One qubit and one mode with transverse coupling

With Pauli matrices X, Y, Z and an untruncated oscillator a, in units of a's quantum,
H = 0.5Z + a†a + 0.8X(a + a†).
Bound the ground energy E from below, by sums of squares and by constraints on the ground state's moments.

Bounds are rounded outwards (lower ones down, upper ones up). Gaps and percentages come from the printed numbers, unless stated otherwise.

H is real and commutes with Z(−1)^(a†a). A Ritz state with up to 10 quanta gives E ≤ −0.8785495, which is S ≈ 0.379 below the uncoupled level at −0.500. Dropping the square A†A with A = 0.8X + a leaves −0.64 + 0.5Z, so E ≥ −1.1400, a gap of 0.69 S.

Any other squares A†A may be dropped too, if what remains acts on the qubit alone. Letting A combine a, a† and qubit operators of the same symmetry gives −0.9314, closing 80% of that gap. Further terms in A, the best pair first:
Za and Za†: −0.8886, 96% closed.

Rounded, such a certificate is H = R + Σ Qᵢⱼvᵢ†vⱼ, with Q positive semidefinite and given by its lower triangle:
v = (X, iY, a, a†, Za, Za†),
Q = [0.415; −0.281, 0.415; 0.329, −0.071, 0.468; 0.071, −0.071, 0, 0.032; −0.071, 0.329, 0.031, 0, 0.468; −0.071, 0.071, 0, −0.031, 0, 0.032].
Expanding reproduces H's terms with oscillators, here up to adjoints:
Xa: 0.329 + 0.071 + 0.329 + 0.071 = 0.8
a†a: 0.468 + 0.032 + 0.468 + 0.032 = 1
iYa: 0.071 − 0.071 + 0.071 − 0.071 = 0
Za†a: 2·0.031 − 2·0.031 = 0
What remains is R = −0.894, so E ≥ −0.894. This short version closes 94% of the first gap.

Allowing every A that is linear in the oscillator is the same as minimizing ⟨H⟩ over moments of degree 2 with all ⟨A†A⟩ ≥ 0, and gives −0.8886. An eigenstate also has ⟨[H, O]⟩ = 0, which that optimum violates. For example, with shares from unrounded bounds:
[H, Xa] = −0.8 − Xa + iYa has the mean 0.041. Imposed alone, it closes 13% of what is left.
[H, iYa] = −0.8Z + Xa − iYa − 1.6(Za² + Za†a) has the mean 0.041. Imposed alone, it closes 1.5% of what is left.
A ground state has ⟨O†[H, O]⟩ ≥ 0 as well, since O cannot lower its energy. One case limits the fourth moment:
O = a²: ⟨1.6Xa†²a + 2a†²a²⟩ ≤ 0.

In the table O runs over the products whose commutator fits the degree, and ⟨Oᵢ†[H, Oⱼ]⟩ is a positive matrix.
constraints | moments | lower bound | gap/S | time
degree 2: squares | 7 | −0.8886 | 0.027 | 10 ms
and [H, O] | 7 | −0.8847 | 0.016 | 10 ms
and O†[H, O] | 7 | −0.8847 | 0.016 | 10 ms
degree 4: squares alone | 17 | −0.8886 | 0.027 | 20 ms
and O†[H, O] for O = a² | 17 | −0.87881 | 6.9e-4 | 20 ms
and [H, O] | 17 | −0.87872 | 4.5e-4 | 20 ms
and O†[H, O] | 17 | −0.8785523 | 7.4e-6 | 20 ms
Squares of degree 4 alone gain nothing, as their quartic terms cannot cancel. The solver's residuals are bounded with the ground state's ‖aᵏψ‖ ≤ 0.8ᵏ, which follows from taking those powers for O. Maximizing ⟨H⟩ under the last row's constraints gives E ≤ −0.8785495 with no trial state.

With ⟨H⟩ held below the Ritz bound, the sixth row encloses these moments of the equal mixture of ground states:
moment | first row's optimum (uncertified) | proved
⟨Z⟩ | −0.635 | [−0.6437, −0.6430]
⟨Xa⟩ | −0.587 | [−0.5533, −0.5528]
⟨a²⟩ | 0.470 | [0.4422, 0.4427]
⟨a†a⟩ | 0.369 | [0.3277, 0.3283]